Gap of a frustration-free condensate with 3 modes

N bosons with annihilators a, b, c have the Hamiltonian H/N, where H = B₁†B₁ + B₂†B₂ + B₃†B₃ + B₄†B₄ + B₅†B₅ + B₆†B₆ and
B₁ = a² − ab
B₂ = 4a² − c²
B₃ = 2ab − ac
B₄ = ac − 2b²
B₅ = ac − bc
B₆ = 2bc − c²
Bound the least nonzero level Δ as N → ∞.

All bounds are rounded outwards (lower ones down, upper ones up). The percentage width comes from the printed bounds.

H is a sum of positive terms hᵢⱼ, one for each pair of particles. On monomials in the creation operators it acts by differentiation, and is an integer matrix. Two particles: H = [[34,−1,0,0,0,−8], [−2,5,−2,0,0,0], [0,−2,3,−4,−1,0], [0,0,−2,8,0,0], [0,0,−1,0,5,−4], [−8,0,0,0,−2,4]] on a²,ab,ac,b²,bc,c². So a pair term has norm at most 36.076.

Upper bounds. A condensate φ on which every B vanishes has zero energy. Move one boson to an eigenvector of the weighted sum of ∇B∇Bᵀ/|φ|². That state is an eigenstate of H/N up to an error of order 1/√N, so each nonzero eigenvalue x is at least Δ. For example, by amplitudes a:b:c,
1:1:2 has [[73,−13,−30], [−13,41,−14], [−30,−14,22]]/6, x(3x² − 68x + 353) = 0, so Δ ≤ (34 − √97)/3 ≤ 8.0504.

Lower bounds. H² sums products of pair terms that coincide (≥ 0), share one particle (T) or are disjoint (R ≥ 0). If T + tR ≥ κH for n particles and some fixed t, averaging over the n-subsets of N particles gives T + tR(n − 3)/(N − 3) ≥ κH(N − 2)/(n − 2). For large N the left side is at most H², so Δ ≥ κ/(n − 2). For n = 3, κ is the least generalized eigenvalue away from the zero mode. On the class of connected states on which H acts:
a³,a²b,a²c,ab²,abc,ac²,b³,b²c,bc²,c³: H = [[102,−2,0,0,0,−8,0,0,0,0], [−6,44,−4,−2,0,0,0,0,−8,0], [0,−4,40,−4,−2,0,0,0,0,−24], [0,−2,−4,18,−2,0,0,0,0,0], [0,0,−4,−4,13,−8,−12,−2,0,0], [−24,0,0,0,−4,10,0,−4,−2,0], [0,0,0,0,−2,0,24,0,0,0], [0,0,0,0,−1,−4,0,18,−4,0], [0,−8,0,0,0,−2,0,−4,14,−12], [0,0,−8,0,0,0,0,0,−4,12]], T = [[6942,−214,4,4,16,−592,0,32,32,0], [−642,748,−296,−38,8,48,0,0,−160,192], [12,−296,566,−172,−51,8,24,4,96,−336], [12,−38,−172,218,−40,16,0,0,0,96], [96,16,−102,−80,156,−108,−312,−22,16,48], [−1776,48,8,16,−54,212,48,−52,−16,12], [0,0,8,0,−52,16,384,0,0,0], [96,0,4,0,−11,−52,0,218,−88,48], [96,−160,96,0,8,−16,0,−88,172,−204], [0,64,−112,32,8,4,0,16,−68,120]], κ = −0.7453
That proves nothing.

Lower bounds on Δ as n grows. Knabe's version uses only the n-particle gap ε and the pair term's norm, and the other columns are κ/(n − 2):
n | largest matrix | gap ε of H ≥ | Knabe (ε − 36.076)/(n − 2) | t = 0 | t = 1 | t = 100 | seconds
3 | 10 | 4.131 | none | fails (≈ −0.75) | fails (≈ −0.75) | fails (≈ −0.75) | 0.02
4 | 15 | 8.458 | none | 0.330 | 1.13 | 7.94 | 0.04
5 | 21 | 14.27 | none | 0.926 | 2.45 | 8.021 | 0.03
7 | 36 | 30.5 | none | 1.58 | 4.56 | 8.0410 | 0.04
10 | 66 | 66.28 | 3.7755 | 2.07 | 7.04 | 8.0457 | 0.05
15 | 136 | 111.8 | 5.82 | 2.44 | 7.79 | 8.0478 | 0.1
25 | 351 | 192.5 | 6.80 | 2.72 | 7.93 | 8.0490 | 0.6

So 8.0490 ≤ Δ ≤ 8.0504, a width of 0.017% of the upper bound. A worst state (uncertified) at n = 25, t = 100 has mean composition 16:19:65%, against 17:17:67% (100% in all before rounding) for the best condensate above.